Sobolev's inequality for an ellipsoidal well

A particle in three dimensions has H = −∇² − λv (ħ²/2m = 1), with v = 1/(s + 1)⁶ and s² = 3x² + xy + y² + 9z². Enclose the coupling λ* above which it binds.

Bounds are rounded outwards (lower ones down, upper ones up). Their gap and ratio come from the rounded numbers as printed.

Sobolev's inequality ∫|∇ψ|² ≥ 3(π/2)^(4/3)‖ψ‖₆² and Hölder's exclude binding while λ(∫v^(3/2))^(2/3) ≤ 3(π/2)^(4/3). The form s² has the matrix [[3, 1/2, 0], [1/2, 1, 0], [0, 0, 9]], with determinant 99/4 and trace 13. As ∫s²v^(3/2) ds = 1/168, ∫v^(3/2) = 4π·(1/168)/√(99/4) = √11·π/693, and λ* ≥ 3(43659π²/16)^(1/3) > 89.92.

For a trial function f(s), cut off far out, |∇s|² averages to a third of the trace. Here f = 1/(s + 1) has ∫s²f′² ds = 1/3 and ∫s²vf² ds = 1/105, so λ* ≤ (13/3)·(1/3)/(1/105) = 455/3 < 151.67.

So 89.92 ≤ λ* ≤ 151.67, a gap of 41% of the upper bound. The bounds' ratio is 1.69, of which a factor 1.49 is the arithmetic over the geometric mean of the matrix's eigenvalues.